Local-energy lower bounds in the ³S sector of charges −1, −1, +3/2 with masses 1, 1, 8

Particles 1, 2 and 3 have charges −1, −1, +3/2 and masses 1, 1, 8, and move in continuous space. The first two are identical, with spin ½. With ħ = 1,
H = p₁²/2 + p₂²/2 + p₃²/16 − 1.5/r₁ − 1.5/r₂ + 1/r₁₂,
where r₁ and r₂ are measured from particle 3 and p₃ = −p₁ − p₂.
The ³S sector has L = 0, even parity and antisymmetry in the positions of 1 and 2. Its continuum starts at E∞ = −1, the 1s energy of the pair (1, 3), whose reduced mass is 8/9. Bound the bottom E₁ of its spectrum from below without knowing any higher level, with gaps relative to the binding energy B = E∞ − E₁.

Bounds and the final range are rounded outwards (lower ends down, upper ends up). Gaps come from the printed numbers.

Barta's inequality. Exchange symmetry forces a node on r₁ = r₂. Take φ = N exp(−S) with N = (r₂² − r₁²), which needn't be normalizable. Writing ψ = φf gives ⟨H⟩ = ∫ |φ|² Σᵢ|∇ᵢf|²/(2mᵢ) + ⟨Hφ/φ⟩, so E₁ is at least the infimum of the local energy Hφ/φ = V + Σᵢ(ΔᵢS − |∇ᵢS|² + 2∇ᵢS·∇ᵢN/N)/(2mᵢ), as the kinetic energy annihilates N. The poles of the potential V cancel if S's slope in each distance is exactly that pair's reduced mass times its attraction, divided by 1 plus the order of N's zero where that pair meets, here (8/9) × 1.5 and −0.5 × 1/2. That gives S₀ = (4/3)r₁ + (4/3)r₂ − 0.25r₁₂ and, with θᵢ the angle at particle i,
Hφ/φ = −2.0625 + (1/3) cos θ₁ + (1/3) cos θ₂ − (2/9) cos θ₃ + (3 + (1/3) cos θ₃)/(r₁ + r₂),
whose last term is positive and vanishes far out. The rest is least on a straight line, since a stationary triangle would need all three cosines' coefficients to share a strict sign. With particle 1, 2 or 3 in the middle it is −329/144, −329/144 or −169/144, so E₁ ≥ −329/144. Dropping the repulsion and p₃² gives −1.40625, which is better. From above, 142 Hylleraas terms give E₁ ≤ −1.046720, which sets the scale B ≈ 0.04672.

Cubic corrections. Take S = S₀ + P/(ℓ² + r₁² + r₂²) with ℓ = 6, where the cubic P leaves those slopes unchanged wherever two particles meet. Hφ/φ is concave in P, so the best P solves a convex problem. Its terms were dropped one at a time, always the one least missed on a sample of triangles. The table admits them in the reverse order, and gives the best bound so far:
term added | E₁ ≥ | gap/B
(r₁³ + r₂³) | −1.929 | 19
(r₁ + r₂)(r₁r₂ − r₁₂²) | −1.415 | 7.9
r₁₂³ | −1.356 | 6.6
r₁₂² | −1.262 | 4.6
[r₁r₂(r₁ + r₂ − r₁₂) + r₁₂(r₁² + r₂²)/2] | −1.261 | 4.6
(r₁² + r₂²) | −1.258 | 4.5
With all the terms, ℓ = 0.7 gives −1.384, ℓ = 2 gives −1.336 and ℓ = 10 gives −1.27.

Certificates. Clearing denominators turns Hφ/φ − E into a polynomial of degree 12, and its Bernstein coefficients are checked to be nonnegative on boxes of size and shape that cover all triangles, however large. With P's coefficients rounded, which can cost a little,
P = −0.77(r₁³ + r₂³) proves E₁ ≥ −1.929;
P = −0.56(r₁³ + r₂³) − 0.13(r₁ + r₂)(r₁r₂ − r₁₂²) proves E₁ ≥ −1.429;
P = 0.631r₁₂² − 0.966(r₁³ + r₂³) − 0.135r₁₂³ − 0.27(r₁ + r₂)(r₁r₂ − r₁₂²) proves E₁ ≥ −1.262. On a few triangles, the local energy of S₀ compares as follows with that for the last P, whose three parts use the unrounded slopes:
r₁, r₂, r₁₂ | Hφ/φ for S₀ | S's three slopes | V | terms linear in S | quadratic term | Hφ/φ
2, 4, 6 | −0.73 | 1.18, 0.661, −0.0280 | −0.9583 | 0.6340 | −0.8862 | −1.2105
2, 10, 8 | −2.01 | 1.28, 0.179, 0.00726 | −0.78 | 0.72 | −0.96 | −1.02
2, 10, 12 | −0.95 | 1.40, 0.185, −0.00297 | −0.82 | 0.75 | −1.09 | −1.16
4, 20, 20 | −1.60 | 1.39, 0.184, 0.0209 | −0.40 | 0.39 | −1.12 | −1.13
8, 10, 2 | −2.10 | 0.792, 0.502, −0.148 | 0.163 | −0.206 | −0.609 | −0.652
12, 16, 20 | −1.49 | 0.844, 0.374, 0.130 | −0.17 | −0.01 | −0.60 | −0.78

What holds the cubic bound down at ℓ = 6. The dual optimum (uncertified) is a distribution over the triangles where Hφ/φ is least, here with r₁ ≤ r₂. Each row merges nearby triangles and shows the heaviest:
weight | r₁, r₂, r₁₂
44% | infinitely large, as ≈ 0 : 1.00 : 1.00 (flat)
42% | 9.9, 34.2, 43.3
9% | 0.53, 4.08, 3.55 (flat)
4% | 0.80, 3.76, 2.96 (flat)
1% | 3.36, 3.37, 6.51
< 1% | all others

Higher degrees. Take S = S₀ + P/(ℓ² + r₁² + r₂²)ⁿ, with P of degree 2n + 1 and ℓ from a coarse scan:
n | coefficients | ℓ | E₁ ≥ | gap/B | seconds
1 | 6 | 6 | −1.258 | 4.5 | 0.4
2 | 23 | 10 | −1.0609 | 0.30 | 2
3 | 55 | 9 | −1.0488 | 0.045 | 8
4 | 106 | 6 | −1.047128 | 0.0087 | 60
So −1.047128 ≤ E₁ ≤ −1.046720. The binding energy lies between 0.046720 and 0.047128.